Bounds from closed walks for the attractive Hubbard model on a chain with hexagons and five sites per cell at n = 1

Spin-½ electrons move on an infinite one-dimensional lattice with sites A, B, C, D and E in each cell. Each cell's bonds, with the far end's cell offset in brackets, are of four types:
  α: A–E, B–E
  β: C–E, D–E
  γ: A–C(1), D–B(1)
  δ: B–A(1)
Coordination numbers are 3 for A and B, 2 for C and D, and 4 for E.

  H = −Σ_bonds t T_ij + Σ_sites U d_i,

with T_ij = Σ_σ (c†_iσ c_jσ + h.c.), n_i = n_i↑ + n_i↓ and d_i = n_i↑ n_i↓. Here t = 1 and U = −3. There is n = 1 electron per site, and e is the ground-state energy per site. What do closed walks prove about e and ⟨d⟩?

Bounds are rounded outwards (lower ones down, upper ones up). Gaps come from the printed bounds, as does the percentage after “at least”, which is rounded down.

The Langer–Mattis bound. The lattice is bipartite, so averaging over particle–hole conjugation makes every ⟨n_iσ⟩ = ½. Then b_iσ = (2n_i,−σ − 1)c_iσ has {b, b†} = 1 and ⟨{c, b†}⟩ = 0, so c and b obey Pauli's principle as two orbitals would. Since d = (c†b + b†c)/4 + n_σ/2, H is quadratic in them apart from U/4 per site, and a level ε of the hopping matrix gives the block [[ε, −0.375], [−0.375, 0]] for each spin. Filling the negative levels gives
  e ≥ −0.75 − avg √(ε² + 0.5625),
where avg is the mean over that matrix's spectrum. The Fermi sea in a staggered potential ±Δ, averaged over its sign, has ⟨d_i⟩ = ¼ + m_i², m_i being its staggered shift of ⟨n_i↑⟩. With |U|m² ≥ 2Δm − Δ²/|U|,
  e ≤ −0.75 + Δ²/3 − avg √(ε² + Δ²).

At wave number k the levels solve ε⁵ − 7ε³ + (6 cos k)ε² + (7 − 4 cos 2k)ε − 4 cos k + 2 cos 3k = 0. Let w count the walks of j steps to each site. Then Σw², averaged over the start, is M_2j = avg ε^2j.
  From A (and likewise B), by j:
    1: 1 on B(−1), E, C(1). Σw² = 3.
    2: 3 on A; 1 on D(−2), E(−1), B, C, D, E(1). Σw² = 15.
    3: 6 on E; 5 on B(−1); 4 on C(1); 2 on A(−1), D(−1), A(1), B(1); 1 on E(−2), C(−1), D(1). Σw² = 96.
    4: 15 on A; 10 on E(−1), B; 9 on E(1); 8 on C, D; 6 on D(−2); 3 on B(−2); 2 on A(−2), A(2), C(2); 1 on C(−2), B(2). Σw² = 693.
    5: 41 on E; 31 on B(−1); 24 on C(1); 21 on A(−1), A(1); 20 on D(−1); 19 on B(1); 12 on E(−2), C(−1); 10 on D(1); 5 on E(2); 3 on D(−3); 2 on B(−3), C(3); 1 on A(−3), A(3). Σw² = 5293.
  From C (and likewise D), by j:
    1: 1 on A(−1), E. Σw² = 2.
    2: 2 on C; 1 on B(−2), E(−1), A, B, D. Σw² = 9.
    3: 5 on E; 4 on A(−1); 2 on B(−1), D(−1); 1 on D(−3), E(−2), C(−1), A(1), B(1), C(1). Σw² = 55.
    4: 9 on E(−1), C; 8 on A, B; 6 on B(−2), D; 3 on D(−2), E(1); 2 on A(−2); 1 on E(−3), C(−2), A(2), C(2). Σw² = 388.
    5: 31 on E; 24 on A(−1); 20 on B(−1); 17 on D(−1); 12 on E(−2), A(1); 11 on C(−1), C(1); 10 on B(1); 7 on D(−3); 3 on B(−3), D(1); 2 on A(−3), E(2); 1 on C(−3), C(3). Σw² = 2933.
  From E, by j:
    1: 1 on A, B, C, D. Σw² = 4.
    2: 4 on E; 1 on A(−1), B(−1), D(−1), A(1), B(1), C(1). Σw² = 22.
    3: 6 on A, B; 5 on C, D; 3 on E(−1), E(1); 1 on B(−2), D(−2), A(2), C(2). Σw² = 144.
    4: 22 on E; 10 on B(−1), A(1); 9 on A(−1), D(−1), B(1), C(1); 3 on C(−1), D(1); 2 on E(−2), E(2); 1 on D(−3), C(3). Σw² = 1036.
    5: 41 on A, B; 31 on E(−1), C, D, E(1); 12 on B(−2), D(−2), A(2), C(2); 5 on A(−2), B(2); 2 on C(−2), D(2); 1 on E(−3), E(3). Σw² = 7842.
Carried on to j = 6, this gives M_2 = (2 × 3 + 2 × 2 + 4)/5 = 2.8, M_4 = (2 × 15 + 2 × 9 + 22)/5 = 14, M_6 = (2 × 96 + 2 × 55 + 144)/5 = 89.2, M_8 = (2 × 693 + 2 × 388 + 1036)/5 = 639.6, M_10 = 4858.8 and M_12 = 38039.6.

In x = ε², the square root has negative even derivatives and positive odd ones. So Gauss's quadrature overestimates its mean, and Radau's, with an extra node at x = 0, underestimates it.
  One Gauss node, at M_2: e ≥ −0.75 − √(2.8 + 0.5625) ≥ −2.5838.
  One Radau node, at M_4/M_2 = 5 with weight M_2²/M_4 = 0.56, and Δ = 1: −0.75 + 1/3 − (0.44) × 1 − (0.56)√(5 + 1) gives e ≤ −2.2283.
More nodes are zeros of the orthogonal polynomials P_(j+1) = εP_j − a_j P_(j−1), with a_j = 2.8, 2.2, 240/77, 1817/924, 37543/21804, ≈2.3062. Numbers marked ≈ are rounded from exact fractions, which the later steps use. Each sum is of weight × square root, and its bound is certified from unrounded values.
  Gauss, to M_6: 77x² − 625x + 672 = 0 at 1.275696 and 6.841188; 0.726115 × 1.355801 + 0.273885 × 2.720972 ≈ 1.729701, so e ≥ −2.4798.
  Radau, to M_8, Δ = 0.85: 84x² − 847x + 1559 = 0 at 2.42272 and 7.66061; 0.23310 × 0.85000 + 0.58706 × 1.77348 + 0.17984 × 2.89536 ≈ 1.75998, so e ≤ −2.2691.
  Gauss, to M_10: 1817x³ − 21450x² + 59117x − 27304 = 0 at 0.57661, 3.27780 and 7.95076; 0.43281 × 1.06729 + 0.41926 × 1.95967 + 0.14793 × 2.91775 ≈ 1.71517, so e ≥ −2.4652.
  Radau, to M_12, Δ = 0.82: 3413x³ − 48162x² + 190409x − 197368 = 0 at 1.63301, 4.36431 and 8.11402; 0.17253 × 0.82000 + 0.47246 × 1.51836 + 0.22725 × 2.24426 + 0.12776 × 2.96419 ≈ 1.74755, so e ≤ −2.2734.
Walks of 16 steps give −2.4628 ≤ e ≤ −2.2746, and of 24 or 32 steps give −2.4623 ≤ e ≤ −2.2750, in <0.1 s. By Radau's rule the lower formula is at most −2.4622.

Anderson's bound instead spreads one cell of H − μN over equivalent terms of an operator h on the sites A0 B0 E0 A1 C1 E1, numbered from 1, and takes its lowest level over all particle numbers. Sites are named by position, so B1 is site B of cell 1. The best weights, at μ = −1.5, round to
  h = −0.43 T_13 − 0.03 T_23 − 1.54 T_46 − 2 T_56 − 2 T_15 − T_24 − 2.24 d_1 − 0.79 d_2 − 2.97 d_4 − 6 d_5 + 0.14 d_3 − 3.14 d_6 + 1.12 n_1 + 0.4 n_2 + 1.48 n_4 + 3 n_5 − 0.07 n_3 + 1.57 n_6.
With 0, 1, 2, … electrons the lowest levels are about 0.00, −1.23, −3.96, −4.53, −5.89, −6.05, −6.210, −6.04, −5.89, −4.53, −3.95, −1.23, 0.00. The proved minimum gives e ≥ [−6.2102 − 1.5 × 5]/5 ≥ −2.7421.
Below, U varies, and the best bounds' gap is relative to U/2 minus the upper bound.
U | Langer–Mattis | cluster | upper bound | gap
−0.75 | −1.6935 | −2.0751 | −1.6701 | 1.8%
−1.5 | −1.9284 | −2.2833 | −1.8589 | 6.3%
−3 | −2.4623 | −2.7421 | −2.2750 | 24%
−6 | −3.6857 | −3.8277 | −3.4413 | 55%
−12 | −6.4176 | −6.4567 | −6.2298 | 82%
The cluster is better in no row. At large |U| the two formulas tend to U/2 − 5.6/|U| and U/2 − 2.8/|U|.

At U = −3, a matrix-product state of bond dimension 100 improves the upper bound to −2.3600, so at least 45% of the gap between the two 32-step bounds lies on the upper side. Thus −2.4623 ≤ e ≤ −2.3600. The lower bound comes from walks of 32 steps, by a separate certificate that is not shown. Since e is concave in U with slope ⟨d⟩, the chord to U = −0.75 gives ⟨d⟩ ≥ (−1.6935 + 2.3600)/2.25 ≥ 0.296, and that to U = −6 gives ⟨d⟩ ≤ (−2.3600 + 3.6857)/3 ≤ 0.442. Uncertified, the lower formula's slope is 0.378, and the best trial state has 0.346.